The saturation field of the ionic Hubbard model on a chain with four-rings, pentagons and four sites per cell

Spin-½ electrons move on an infinite one-dimensional lattice with sites A, B, C and D in each cell. Each cell's bonds, with the far end's cell offset in brackets, are of five types:
  α: A–C
  β: A–D
  γ: B–D
  δ: A–A(1)
  ζ: B–D(1), D–B(1)
Coordination numbers are 4 for A and D, 3 for B, and 1 for C.

  H = −Σ_bonds t T_ij + Σ_sites [U d_i + ε n_i],

with T_ij = Σ_σ (c†_iσ c_jσ + h.c.), n_i = n_i↑ + n_i↓ and d_i = n_i↑ n_i↓. Here t = 1 and U = 16; ε = −2 on A; ε = 2 on B, C and D. There is n = 1 electron per site. A field adds −ω times the total Sᶻ. What is the least ω = ω_c at which the state with all spins up is a ground state?

Bounds are rounded outwards (lower ones down, upper ones up), and Lanczos's values of Δ up; a tiny safety margin can shift even round values. Percentages come from the printed bounds.

A lower bound on ω_c. The polarized state cannot hop, and is an eigenstate of H with energy 1 per site. If one flipped spin changes H by Δ, a dilute gas of them wins for ω < −Δ. Apply −S⁻_A − 3 S⁻_B + 4 S⁻_D, summed over the cells R with phase exp(ikR) at k = 0. Lanczos's recursion from this state has the diagonal elements 0, 16, ≈15.968, ≈15.772, ≈15.003 and squared couplings 173/13, 37723/2249, ≈22.700, ≈38.610. Numbers marked ≈ are rounded from exact fractions, which the later steps use. Two vectors give Δ = 8 − √(64 + 173/13) ≤ −0.7924, and further ones −0.8400, −0.8444 and −0.8453.
A larger basis has every configuration, up to translation, that H reaches in a few steps from a flip within one site. With 140 of them, the lowest Δ is about −0.847 at k = 0, −0.816 at π/6, −0.740 at π/3, −0.684 at π/2, −0.738 at 2π/3, −0.809 at 5π/6 and −0.837 at π. At k = 0 the proved bounds are:
steps | configurations | ω_c is at least
1 | 16 | 0.8009
2 | 42 | 0.8450
3 | 76 | 0.8465
Going on to 364 configurations adds nothing at this precision.
The flip can also fall apart. A hole at k = 0 changes H by at most −5.0578, and a distant down electron at k = 0 by at most 11.6406, which together prove nothing.

An upper bound. Spread the terms of one cell of H − ωSᶻ − μ Σ n_i over equivalent places in a cluster operator h, or in several (I, II, …). The whole is then a positive sum of symmetric copies of these, so if all spins up is lowest in each, it is an exact ground state. The table has the least ω for which this was proved, with each type of term's total shared equally and with the shares optimized. In equal sharing, each of several clusters counts once for every symmetric copy that it has per cell. Sites are named by position, so B1 is site B of cell 1.
row | sites | bonds | equal weights | optimized | excess over 0.8465 | seconds
(a) | A0 B0 D0; A0 C0 A1; A0 D0 B1 | 1β 1γ; 1α 1δ; 1β 1ζ | 2.983 | 2.146 | 154% | 0.5
(b) | A0 C0 D0; B0 D0 D1; A0 C0 A1 | 1α 1β; 1γ 1ζ; 1α 1δ | 5.076 | 2.044 | 141% | 0.5
(c) | A0 B0 C0 D0; A0 B0 A1 D1 | 1α 1β 1γ; 1β 1δ 1ζ | 2.113 | 2.085 | 146% | 0.4
(d) | A0 C0 D0 A1; D0 B1 D1 D2 | 1α 1β 1δ; 1γ 2ζ | 1.863 | 1.503 | 78% | 0.2
(e) | A0 B0 D0 A1 D1; A0 B0 C0 D0 A1 | 2β 1γ 1δ 1ζ; 1α 1β 1γ 1δ | 4.809 | 1.517 | 79% | 1
(f) | A0 B0 C0 D0 B1; A0 A1 C1 D1 A2 | 1α 1β 1γ 1ζ; 1α 1β 2δ | 2.866 | 1.578 | 86% | 1
(g) | A0 B0 C0 D0 A1 D1 | 1α 2β 1γ 1δ 1ζ | 1.973 | 1.516 | 79% | 0.9
(h) | A0 B0 C0 D0 A1 B1 | 1α 1β 1γ 1δ 1ζ | 2.009 | 1.560 | 84% | 0.8
(i) | A0 B0 C0 D0 A1 B1 D1 | 1α 2β 2γ 1δ 2ζ | 1.337 | 1.301 | 54% | 3
(j) | A0 B0 A1 B1 C1 D1 B2 | 1α 1β 1γ 1δ 2ζ | 1.512 | 1.342 | 59% | 3

Row (d), with sites numbered from 1 as listed, has bonds α 12, β 13, δ 14 in I and γ 23, ζ 12 24 in II. At ω = 1.51 and μ = 8.05, take
  h on I = −T_12 − T_13 − T_14 + 14.8 d_1 + 1.2 d_4 + 16 d_2 + 6.087 d_3 − 8.771 n_1 − 1.279 n_4 − 6.05 n_2 − 4.281 n_3 − 1.013 Sᶻ_1 − 0.497 Sᶻ_4 − 1.51 Sᶻ_2 − 0.4 Sᶻ_3.
  h on II = −T_23 − 2(T_12 + T_24)/2 + 16 d_2 + 6.609(d_1 + d_4)/2 + 3.304 d_3 − 6.05 n_2 − 1.179(n_1 + n_4)/2 − 0.59 n_3 − 1.51 Sᶻ_2 − 0.74(Sᶻ_1 + Sᶻ_4)/2 − 0.37 Sᶻ_3.
All spins up has −22.091 and −9.129. With Sᶻ lower by ½, 1, 3/2, … the lowest levels exceed that by about 0.001, 0.004, 0.13, 0.34, 1.22, 1.64, 2.91, 3.42 on I; 0.31, 0.003, 0.40, 0.20, 0.71, 0.44, 2.47, 2.62 on II. So ω_c ≤ 1.51. The table's 1.503 has a separate certificate, not shown, with less rounded coefficients.

Row (i) is best, and equal weights reach only 1.337. Result: 0.8465 ≤ ω_c ≤ 1.301. So no larger complex can lie more than 0.4545 per flip below the best of the trial states. The upper bound comes from row (i), by a separate certificate that is not shown.